Certified correlations of the spin-½ compass–Heisenberg J₁–J₂ chain with a field along z

Each site n ∈ ℤ has a spin Sₙ of length ½ (ħ = 1), and

H = Σₙ [Sₙ·Sₙ₊₁ − 2 (SˣₙSˣₙ₊₁ + SᶻₙSᶻₙ₊₂) + 2 Sₙ·Sₙ₊₂ − 0.75 Sᶻₙ].

Bound the mean of O = Sₙ·Sₙ₊₁, averaged over n, in every ground state, and then other correlations.

Bounds, including those on probabilities, are rounded outwards (lower ones down, upper ones up). Widths and probabilities come from the printed bounds.

The spectrum of O runs from −0.75 to 0.25. A matrix-product state of bond dimension χ = 48 has energy at most U = −0.6838 per site. A ground state of H is a trial state for H + tΣₙO, so if that operator's energy is at least L(t), then t⟨O⟩ ≥ L(t) − U.

For t = 2, that operator is the sum of the translates of

K = 1.5 S₁·S₂ + 1.5 S₂·S₃ − Sˣ₁Sˣ₂ − Sˣ₂Sˣ₃ + 2 S₁·S₃ − 2 Sᶻ₁Sᶻ₃ − 0.248 Sᶻ₁ − 0.254 Sᶻ₂ − 0.248 Sᶻ₃.

The sectors of K begin at −0.890 for even parity under Π(−1)^(s − m) and −1.128001 for odd. So ⟨O⟩ ≥ (−1.129 + 0.6838)/2 ≥ −0.223.

For t = −2, take

K = −0.5 S₁·S₂ − 0.5 S₂·S₃ − Sˣ₁Sˣ₂ − Sˣ₂Sˣ₃ + 2 S₁·S₃ − 2 Sᶻ₁Sᶻ₃ − 0.375 Sᶻ₁ − 0.375 Sᶻ₃.

The sectors of K begin at −1 for even parity and −1 for odd. So ⟨O⟩ ≤ (−1 + 0.6838)/(−2) ≤ 0.159.

Averaged over translations, any state's density matrix on S₁…S₇ has equal marginals on its first and last six spins. Minimizing the energy over all such matrices, at round values of t picked with hindsight from the optimization below, gives:

t | L(t) | ⟨O⟩
−5 | −1.428 | ≤ 0.149
−2 | −0.781 | ≤ 0.049
−1 | −0.734 | ≤ 0.051
0.5 | −0.735 | ≥ −0.103
1 | −0.757 | ≥ −0.074
2 | −0.992 | ≥ −0.155

With t optimized for each side, and shown rounded, the interval closes as follows. Each row rests on separate certificates, which are not printed. Widths are fractions of the operator's spectral range.

cluster | L(0) | best t (lower, upper) | ⟨O⟩ | width | time
S₁S₂S₃ | −1.00001 | 2.43, −3.132 | −0.215 to 0.101 | 32% | 0.03 s
S₁…S₄ | −1.00001 | 1.96, −3.18 | −0.162 to 0.100 | 26% | 0.04 s
S₁…S₅ | −0.774 | 1.16, −2.557 | −0.111 to 0.068 | 18% | 0.05 s
S₁…S₆ | −0.773 | 1.17, −2.6 | −0.092 to 0.068 | 16% | 0.1 s
S₁…S₇ | −0.727 | 0.96, −1.47 | −0.073 to 0.046 | 12% | 0.7 s

Without any U, S₁…S₇ allows −0.457 to 0.25; with U = −0.546 (χ = 1), −0.179 to 0.113; with U = −0.621 (χ = 2), −0.127 to 0.080; with U = −0.672 (χ = 4), −0.085 to 0.053.

The same method bounds other means. The last two columns, from the density matrix that gives L(0) and from the trial state, are uncertified.

operator | spectral range | proved on S₁…S₇ | width | at L(0) | trial state
Sₙ·Sₙ₊₁ | 1 | −0.073 to 0.046 | 12% | −0.007 | −0.006
SˣₙSˣₙ₊₁ | 0.5 | −0.020 to 0.033 | 11% | 0.003 | 0.005
Sₙ·Sₙ₊₂ | 1 | −0.499 to −0.303 | 20% | −0.431 | −0.380
SᶻₙSᶻₙ₊₂ | 0.5 | −0.161 to −0.030 | 26% | −0.102 | −0.081
Sᶻₙ | 1 | −0.025 to 0.196 | 22% | 0.076 | 0.095
SᶻₙSᶻₙ₊₁ | 0.5 | −0.051 to 0.039 | 18% | −0.007 | −0.004
SʸₙSʸₙ₊₁ | 0.5 | −0.033 to 0.020 | 11% | −0.003 | −0.006
SˣₙSˣₙ₊₂ | 0.5 | −0.224 to −0.084 | 28% | −0.164 | −0.151
SʸₙSʸₙ₊₂ | 0.5 | −0.224 to −0.084 | 28% | −0.164 | −0.148

These averages over n have consequences. The spins Sₙ and Sₙ₊₂ are entangled for at least some n, as −0.303 < −0.25, the limit for separable states, and form a singlet with mean probability 55.3 to 74.9%. The term −2 SᶻₙSᶻₙ₊₂ has a positive mean energy, at least 0.060. The signs of ⟨Sₙ·Sₙ₊₁⟩, ⟨SˣₙSˣₙ₊₁⟩, ⟨Sᶻₙ⟩, ⟨SᶻₙSᶻₙ₊₁⟩ and ⟨SʸₙSʸₙ₊₁⟩ stay open.